Grand potential of free fermions on a three-dimensional net with coordination 3 and 5 at T = 1

The infinite net has sites A and B in each cell (r₁,r₂,r₃). The bonds are A–B, A–B(1,0,0), A–B(0,0,−1), B–B(0,1,0) and their translates, where a bare letter means cell 0. Spinless fermions hop with the one-particle matrix h, whose elements are −1 on every bond, at zero chemical potential. With Boltzmann's constant 1, bound W = −T ln 2 − Ω, where Ω is the grand potential per site.

Bounds are rounded outwards (lower ones down, upper ones up), and the gaps between them come from the printed numbers.

Over h's eigenvalues ε, Ω = ⟨ε⟩/2 − T⟨ln 2cosh(ε/2T)⟩. So W is the mean of g(x) = ln cosh((1/2)√x) over the spectrum of x = h². As a sum of T ln(1 + x/ν²) over Matsubara frequencies ν, g has derivatives of alternating sign. The absolute entries of h map the site weights (2, 3) to (9, 12), at most 9/2 times as much, so x ≤ 81/4.

Summing the squares in a row of hᵏ gives the diagonal of h²ᵏ.
At A, h²: 3×1² = 3; h⁴: 3² + 12×1² = 21; h⁶: 3×7² + 2×3² + 3×2² + 24×1² = 201; h⁸: 21² + 6×13² + 6×10² + 6×4² + 2×3² + 18×2² + 24×1² = 2265.
At B, h²: 5×1² = 5; h⁴: 5² + 14×1² = 39; h⁶: 2×9² + 3×7² + 15×2² + 14×1² = 383; h⁸: 39² + 6×14² + 8×13² + 6×4² + 12×3² + 18×2² + 14×1² = 4339.

For k = 0, 1, …, the moments mₖ = ⟨xᵏ⟩ begin 1, 4, 30, 292, 3302, 41004, 541470, 7460940. The means of (81/4 − x)xᵏ begin 65/4, 51, 631/2, 2611, 51723/2, 288861.

A Gauss, Radau or Lobatto rule replaces the spectrum by a few weighted nodes with the same moments up to order K, fixing none, one or both ends of x's range as nodes. The others are the roots of a polynomial that is orthogonal under the weight which vanishes at those ends. The rule integrates a Hermite interpolant of g, whose remainder has one sign, so rules with a node at 0 give lower bounds and the others upper bounds.
K = 1: Lobatto gives (65/81) g(0) + (16/81) g(81/4), so W ≥ 0.309.
   Gauss gives g(4), so W ≤ 0.434.
K = 2: Radau gives (7/15) g(0) + (8/15) g(15/2), so W ≥ 0.394.
   Radau gives 0.94965 g(204/65) + (224/4449) g(81/4) ≈ 0.33209 + 0.07894, so W ≤ 0.412.
K = 3: Lobatto gives 0.39536 g(0) + 0.58619 g(631/102) + 0.018452 g(81/4) ≈ 0 + 0.3695 + 0.0289, so W ≥ 0.3984.
   Gauss, from the roots of 7x² − 86x + 134, gives 0.7485 g((43 − √911)/7) + 0.251514 g((43 + √911)/7) ≈ 0.15965 + 0.24201, so W ≤ 0.4017.
K = 4: Radau, from the roots of 67x² − 1112x + 3449, gives 0.2931 g(0) + 0.5771825 g(4.128662) + 0.12969 g(12.468) ≈ 0 + 0.25741 + 0.14282, so W ≥ 0.40023.
   Radau, from the roots of 20207x² − 210706x + 268966, gives 0.674389 g(1.48917) + 0.318067 g(8.93820) + 0.0075442 g(81/4) ≈ 0.118441 + 0.270603 + 0.011829, so W ≤ 0.40088.
K = 5: Lobatto, from the roots of 134483x² − 1980664x + 5367929, gives 0.263516 g(0) + 0.5602132 g(3.58073) + 0.1730740 g(11.1473) + 0.003196439 g(81/4) ≈ 0 + 0.22038 + 0.17499 + 0.00501, so W ≥ 0.40038.
   Gauss, from the roots of 1011x³ − 21092x² + 105025x − 82552, gives 0.5283 g(0.9640) + 0.39484 g(6.1693) + 0.07683 g(13.73) ≈ 0.06126 + 0.24831 + 0.09095, so W ≤ 0.40052.

Gaps are relative to the last row's midpoint, W ≈ 0.400.
K | W ≥ | W ≤ | gap/W
6 | 0.400460 | 0.400489 | 0.0073%
7 | 0.4004673 | 0.4004736 | 0.0016%
8 | 0.4004708 | 0.4004722 | 0.00035%
9 | 0.40047116 | 0.40047147 | 7.8×10⁻⁵%
These rules and 14 exact moments took 0.1 s. The high-temperature series begins 1/2 − 5/32 + 73/720 − 28067/322560 ≈ 0.3581. Over a range of T, K = 8 gives:
T | W ≥ | W ≤
4 | 0.122652 | 0.122653
2 | 0.233091 | 0.233092
1 | 0.400470 | 0.400473
1/2 | 0.57974 | 0.58006
1/4 | 0.7099 | 0.7148

The derivatives of ½√x tanh(√x/2T) and of √x alternate too. At K = 9, the first gives the energy −0.6679754 ≤ ⟨H − μN⟩ ≤ −0.6679715 per site, hence for the entropy s = (⟨H − μN⟩ − Ω)/T, 0.4256429 ≤ s ≤ 0.4256472. The second gives −0.881 ≤ Ω ≤ −0.857 at T = 0.